Casimir inequalities for a spin-1 Heisenberg strip with three sites, two pentagons and two hexagons per cell

Each cell n ∈ ℤ has spins aₙ, bₙ and cₙ of length 1 (ħ = 1), and

H = Σₙ [aₙ·cₙ − 2 (aₙ·bₙ₊₁ + bₙ·cₙ₊₁) + bₙ·bₙ₊₁ + cₙ·aₙ₊₂].

Bound the ground-state energy per cell, e, in exact rationals by adding angular momenta.

Bounds and percentage ranges are rounded outwards (lower ends down, upper ends up), but a fraction's decimal after ≈ is rounded to the nearest. The gap and percentages come from the printed bounds.

Averaged over n, let x = ⟨aₙ·cₙ⟩, y = ⟨aₙ·bₙ₊₁ + bₙ·cₙ₊₁⟩/2, z = ⟨bₙ·bₙ₊₁⟩ and u = ⟨cₙ·aₙ₊₂⟩, so that e = x − 4y + z + u. A block here is two groups of spins, with one coupling inside each and one between them. The pairs in a group of total length A add up to [A(A + 1) − Σs(s + 1)]/2, and groups of lengths A ≥ B have a scalar product in [−B(A + 1), AB]. A block's lowest level, averaged over its images under the lattice's symmetries, is a linear inequality on the means, and a linear program combines these.

Single bonds give x ≥ −2, y ≤ 1, z ≥ −2 and u ≥ −2, so e ≥ −2 − 4 − 2 − 2 = −10.

Blocks of three spins:
- c₁·(a₁ + a₃) ≥ −1×(2 + 1), so x + u ≥ −3 (the last optimum had −4).
- b₂·(b₁ + b₃) ≥ −1×(2 + 1), so z ≥ −3/2 (was −2).
Then e = (x + u) − 4y + z ≥ −3 − 4 − 3/2 = −17/2 = −8.5. An optimal point is x = −2, y = 1, z = −3/2, u = −1. Such blocks of four, five or six gain nothing in x, y, z and u alone.

Bring in the uncoupled p = ⟨aₙ·aₙ₊₂ + cₙ·cₙ₊₂⟩/2 and q = ⟨aₙ·cₙ₊₂⟩, which must cancel in the end:
- With c₁ + a₃ of length 0, 1 or 2, (a₁ + c₃)·(c₁ + a₃) + 3 c₁·a₃ is at least 0 − 6 = −6, −3 − 3 = −6 or −6 + 3 = −3, so 2x + 3u + 2p ≥ −6.
- With a₁ + c₁ of length 0, 1 or 2, −2 c₃·(a₁ + c₁) + a₁·c₁ is at least 0 − 2 = −2, −2 − 1 = −3 or −4 + 1 = −3, so x − 2p − 2q ≥ −3.
- With a₁ + c₃ of length 0, 1 or 2, −2 b₂·(a₁ + c₃) + a₁·c₃ is at least 0 − 2 = −2, −2 − 1 = −3 or −4 + 1 = −3, so −4y + q ≥ −3.
Then e = (1/3)(2x + 3u + 2p) + (1/3)(x − 2p − 2q) − (4/3)y + (2/3)(−4y + q) + z ≥ −2 − 1 − 4/3 − 2 − 3/2 = −47/6 ≈ −7.8333. An optimal point is x = −1, y = 1, z = −3/2, u = −4/3, p = 0, q = 1.

Bring in the uncoupled r = ⟨bₙ·aₙ₊₁ + cₙ·bₙ₊₁⟩/2 and t = ⟨bₙ·bₙ₊₂⟩, which must cancel in the end:
- With a₁ + c₁ + a₃ + c₃ of length 0, 1, 2, 3 or 4, −2 b₂·(a₁ + c₁ + a₃ + c₃) + a₁·c₁ + a₁·a₃ + a₁·c₃ + c₁·a₃ + c₁·c₃ + a₃·c₃ is at least −4, −5, −5, −4 or −2, so 2x − 4y + u + 2p + q − 4r ≥ −5.
- With a₁ + c₁ + a₃ of length 0, 1, 2 or 3, −b₂·(a₁ + c₁ + a₃) + a₁·c₁ + a₁·a₃ + c₁·a₃ is at least 0 − 3 = −3, −1 − 2 = −3, −2 + 0 = −2 or −3 + 3 = 0, so x − y + u + p − 2r ≥ −3.
- With a₁ + c₁ + b₂ of length 0, 1, 2 or 3, −3 c₃·(a₁ + c₁ + b₂) + a₁·c₁ + a₁·b₂ + c₁·b₂ is at least 0 − 3 = −3, −3 − 2 = −5, −6 + 0 = −6 or −9 + 3 = −6, so x − 2y − 3p − 3q + r ≥ −6.
- With b₁ + a₂ of length 0, 1 or 2, −2 b₃·(b₁ + a₂) + b₁·a₂ is at least 0 − 2 = −2, −2 − 1 = −3 or −4 + 1 = −3, so −2y + r − 2t ≥ −3.
- With b₁ + b₃ of length 0, 1 or 2, 2 b₂·(b₁ + b₃) + b₁·b₃ is at least 0 − 2 = −2, −4 − 1 = −5 or −6 + 1 = −5, so 4z + t ≥ −5.
Then e = (1/32)(2x − 4y + u + 2p + q − 4r) + (1/8)(x − y + u + p − 2r) + (1/4)(x − 2y − 3p − 3q + r) + (9/32)(2x + 3u + 2p) − (1/8)y + (23/32)(−4y + q) + (1/8)(−2y + r − 2t) + (1/4)(4z + t) ≥ −5/32 − 3/8 − 3/2 − 27/16 − 1/8 − 69/32 − 3/8 − 5/4 = −61/8 = −7.625. An optimal point is x = −1/4, y = 1, z = −11/8, u = −2, p = 1/4, q = 1, r = 0, t = 1/2.

All two-group blocks of up to six among nine consecutive spins (ordered a₁, b₁, c₁, a₂, …), with 16 unknowns, stay at −61/8. The uncoupled p, q, r and t were picked with hindsight, by trying subsets of the means in this program's certificate.

From above, take products of blocks in which two groups at full length are coupled to their least total spin. The projection theorem gives the moments, and a bond between blocks has their product. Periods of 1, 2 and 3 cells were searched.
- Single spins, repeated every three cells: point a₁, c₁, a₂, b₂, b₃, c₃ up and b₁, c₂, a₃ down. Then x = (1 − 2×1)/3 = −1/3, y = 1, z = (−2×1 + 1)/3 = −1/3 and u = (−2×1 + 1)/3 = −1/3, so e ≤ −5.
- Pairs: nothing lower was found.
- Up to five spins: nothing lower was found.

Numerically, locally translation-invariant density matrices on 7 spins certify e ≥ −7.078 (0.4 s for the best cluster tried), and a matrix-product state of bond dimension 32 certifies e ≤ −6.377 (1 s). The gap between the rational bounds −61/8 and −5 is 2.63, about 41% of |e| ≈ 6.377. By the numerical bounds, the rational lower bound's own error is 20 to 48% of that gap.

The matrix-product state has x = −0.657, y = 0.886, z = −0.941, u = −1.235, p = 0.215, q = 0.661, r = −0.168 and t = 0.202 (uncertified). Its excess over −61/8, which includes its own error, is the sum of each inequality's slack times its multiplier:

inequality | slack | multiplier | product
2x − 4y + u + 2p + q − 4r ≥ −5 | 0.670 | 1/32 | 0.021
x − y + u + p − 2r ≥ −3 | 0.773 | 1/8 | 0.097
x − 2y − 3p − 3q + r ≥ −6 | 0.775 | 1/4 | 0.194
2x + 3u + 2p ≥ −6 | 1.411 | 9/32 | 0.397
y ≤ 1 | 0.114 | 1/8 | 0.014
−4y + q ≥ −3 | 0.117 | 23/32 | 0.084
−2y + r − 2t ≥ −3 | 0.656 | 1/8 | 0.082
4z + t ≥ −5 | 1.438 | 1/4 | 0.360

These products, from the rounded means, add up to 1.249.